Three-photon Rabi model with a Kerr term: can a converged truncation be trusted?

A doublet (σz = ±1, σ₊ = σ₋† = |↑⟩⟨↓|) couples to an untruncated oscillator a. In units of a's quantum,
H = a†a + σz + 0.0075a†²a² + 0.1(a³ + a†³)(σ₊ + σ₋).
Among the states that H connects to |1,↓⟩ (one quantum), the lowest level seems to settle when a few are kept. Is that plateau the sector's ground energy?

Bounds are rounded outwards (lower ones down, upper ones up). Gaps and percentages come from the printed numbers.

a³σ₊ annihilates |1,↓⟩, and a†³σ₊ and a†³σ₋ alternately generate |1,↓⟩, |4,↑⟩, |7,↓⟩, |10,↑⟩, |13,↓⟩, …. In this chain d(n) = ⟨n|H|n⟩ and β(n) = ⟨n−1|H|n⟩², counting sites from 0.
|6j+1,↓⟩: d(2j) = (6j+1) − 1 + 0.0075(6j+1)(6j) = 0.27j² + 6.045j, β(2j) = 0.01(6j+1)(6j)(6j−1).
|6j+4,↑⟩: d(2j+1) = (6j+4) + 1 + 0.0075(6j+4)(6j+3) = 0.27j² + 6.315j + 5.09, β(2j+1) = 0.01(6j+4)(6j+3)(6j+2).
Thus d = 0, 5.09, 6.315, 11.675, 13.17, 18.8, 20.565, 26.465, … and β = 0, 0.24, 2.1, 7.2, 17.16, 33.6, 58.14, 92.4, ….

Cut after sites 1, 2, 3, 4, 6 and 8, the chain gives the upper bounds −0.04672240, −0.04989644, −0.05026052, −0.05031176, −0.05032308 and −0.05032375.

Further along, a flat wave of alternating sign has about this energy:
n | (d(n) + d(n+1))/2 | β(n+1) | β(n+2) | mean d minus both √β
2 | 8.995 | 7.2 | 17.16 | 2.17
4 | 15.985 | 33.6 | 58.14 | 2.56
10 | 40.195 | 359.04 | 466.2 | −0.345
20 | 91.345 | 2499.84 | 2874.3 | −12.3
40 | 234.145 | 18607.44 | 20002.5 | −43.7
100 | 986.545 | 278178.24 | 286523.1 | −76.2
200 | 3320.545 | 2192556.24 | 2225444.1 | 348
400 | 12038.545 | 17409912.24 | 17540486.1 | 3678

For any weight q > 0, a link can lower the energy by at most qψ(n)² + (β/q)ψ(n−1)², by a completed square. So H ≥ diag R, with R(n) = d(n) − q(n) − β(n+1)/q(n+1) and q(0) = 0. The weights q(2j) = 0.00625(6j+1)(6j) and q(2j+1) = 0.00625(6j+4)(6j+3) give
R(2j) = 0.27j² + 6.045j − 0.00625(6j+1)(6j) − 1.6(6j+2) = 0.045j² − 3.5925j − 3.2,
R(2j+1) = 0.27j² + 6.315j + 5.09 − 0.00625(6j+4)(6j+3) − 1.6(6j+5) = 0.045j² − 3.5475j − 2.985.
So the lowest energy is E ≥ R(80) = −74.9.

Now keep up to 121 sites exact. Positive Schur pivots on those sites prove each lower bound. With S = d(0) − E ≈ 72.9:
last site kept | lower (pivots) | upper (chain cut there) | gap/S | time
15 | −74.9 (tail) | 0.0 | 1.0 | 7 ms
29 | −74.9 (tail) | −9.9 | 0.89 | 9 ms
48 | −74.9 (tail) | −34.8 | 0.55 | 9 ms
70 | −74.9 (tail) | −59.1 | 0.22 | 10 ms
94 | −73.29 | −71.67 | 0.022 | 10 ms
120 | −72.94164 | −72.94096 | 9.3e-6 | 10 ms
(tail): set by the least R further out.

So the plateau is misleading: E lies at least 72.89 below −0.05032375. The last trial state peaks on site 82, |247,↓⟩, with ⟨a†a⟩ ≈ 248 and ⟨σz⟩ ≈ −0.001, where the chain cut after site 8 has ⟨a†a⟩ ≈ 1.04 and ⟨σz⟩ ≈ −0.979 (uncertified). The first bound is short by 2.7% of S.